Which solvable potential comes closest to a sum of two powers?

In the continuum in three dimensions, H = −∇² + V(r) (ħ = 1, mass ½), with V(r) = √r − 15/r. With n radial nodes, bound the levels (n = 0, ℓ = 1), (n = 1, ℓ = 0), (n = 1, ℓ = 1) and (n = 2, ℓ = 0) by pointwise comparison with solvable potentials. Errors, in brackets, are relative to the kinetic energy.

Bounds are rounded outwards (lower ones down, upper ones up). Errors and the gap come from the printed numbers.

Let U be V plus the centrifugal term. If U − W ≥ c everywhere, min–max puts each level above c plus W's level, and U − W ≤ c puts it below. Each c is proved in interval arithmetic, for rounded parameters. Only some of the forms tried are listed. On each side the last is the best, leaving aside any that barely improves on a simpler one. Errors are measured from the middle of the node count's interval.

For n = 0, ℓ = 1, U = √r − 15/r + 2/r², and a validated node count gives −13.2692 < E < −13.2691, with a kinetic energy near 14.5.
- The Coulomb form, W = s(s − 1)/r² − b/r, has the level −b²/(2n + 2s)². With s = 2 and b = 15.2: W = 2/r² − 15.2/r and U − W ≥ 1.1052, tightest at r ≈ 0.54. Adding −(15.2/4)² ≈ −14.4400 gives E ≥ −13.335 (0.45%).
- From below, the search found no gain from moving s away from 2 in the Coulomb form.
- The oscillator form, W = s(s − 1)/r² + b²r², has the level b(4n + 2s + 1). With s = 2 and b = 3.72: W = 2/r² + 13.8384r² and U − W ≤ −26.69, tightest at r ≈ 0.82. Adding 3.72·5 ≈ 18.60 gives E ≤ −8.0 (36%).
- The trigonometric Rosen–Morse form, W = s(s − 1)α²/sin²(αr) − bα cot(αr), has the level −b²/(2n + 2s)² + α²(n + s)² inside a wall at π/α. With α = 0.29, s = 2.01 and b = 15.2: W = 0.17073141/sin²(0.29r) − 4.408 cot(0.29r) and U − W ≤ 0.7177, tightest at r ≈ 0.44. Adding 0.5829² − (15.2/4.02)² ≈ −13.9569 gives E ≤ −13.239 (0.21%).
- From above, the search found no gain from moving s away from 2 in the oscillator form.
The gap is 0.66%. This is how far the two best curves lie from U:
r | 0.2 | 0.37 | 0.61 | 0.95 | 1.4
probability inside r | 2% | 15% | 49% | 85% | 98%
Coulomb, below | 0.342 | 0.044 | 0.004 | 0.080 | 0.221
trigonometric Rosen–Morse, above | 0.165 | 0.004 | 0.007 | 0.030 | 0.069

For n = 1, ℓ = 0, U = √r − 15/r, and a validated node count gives −13.1933 < E < −13.1932, with a kinetic energy near 14.5.
- Coulomb, with s = 1 and b = 15.2: W = −15.2/r and U − W ≥ 1.105, tightest at r ≈ 0.54. Adding −(15.2/4)² ≈ −14.440 gives E ≥ −13.34 (1.0%).
- Oscillator, with s = 1 and b = 1.46: W = 2.1316r² and U − W ≤ −13.55, tightest at r ≈ 1.6. Adding 1.46·7 ≈ 10.22 gives E ≤ −3.3 (68%).
- Trigonometric Rosen–Morse, with α = 0.32, s = 1 and b = 15: W = −4.8 cot(0.32r) and U − W ≤ 0.4854, tightest at r ≈ 0.92. Adding 0.64² − (15/4)² ≈ −13.6529 gives E ≤ −13.167 (0.18%).

For n = 1, ℓ = 1, U = √r − 15/r + 2/r², and a validated node count gives −5.0046 < E < −5.0045, with a kinetic energy near 6.85.
- Coulomb, with s = 2 and b = 15.6: W = 2/r² − 15.6/r and U − W ≥ 1.593, tightest at r ≈ 1.1. Adding −(15.6/6)² ≈ −6.760 gives E ≥ −5.17 (2.4%).
- Oscillator, with s = 2 and b = 0.767: W = 2/r² + 0.588289r² and U − W ≤ −8.087, tightest at r ≈ 2.4. Adding 0.767·9 ≈ 6.903 gives E ≤ −1.18 (56%).
- Trigonometric Rosen–Morse, with α = 0.25, s = 2.01 and b = 15.2: W = 0.12688125/sin²(0.25r) − 3.8 cot(0.25r) and U − W ≤ 0.8224, tightest at r ≈ 1.6. Adding 0.7525² − (15.2/6.02)² ≈ −5.8089 gives E ≤ −4.986 (0.27%).

For n = 2, ℓ = 0, U = √r − 15/r, and a validated node count gives −4.9518 < E < −4.9517, with a kinetic energy near 6.88.
- Coulomb, with s = 1 and b = 15.6: W = −15.6/r and U − W ≥ 1.593, tightest at r ≈ 1.1. Adding −(15.6/6)² ≈ −6.760 gives E ≥ −5.17 (3.2%).
- Trigonometric Rosen–Morse, with α = 0.26, s = 1 and b = 15: W = −3.9 cot(0.26r) and U − W ≤ 0.7258, tightest at r ≈ 2.0. Adding 0.78² − (15/6)² ≈ −5.6416 gives E ≤ −4.915 (0.53%).

By these comparisons, the step from (n = 0, ℓ = 1) up to (n = 1, ℓ = 0) is between −0.11 and 0.17, which leaves their order open.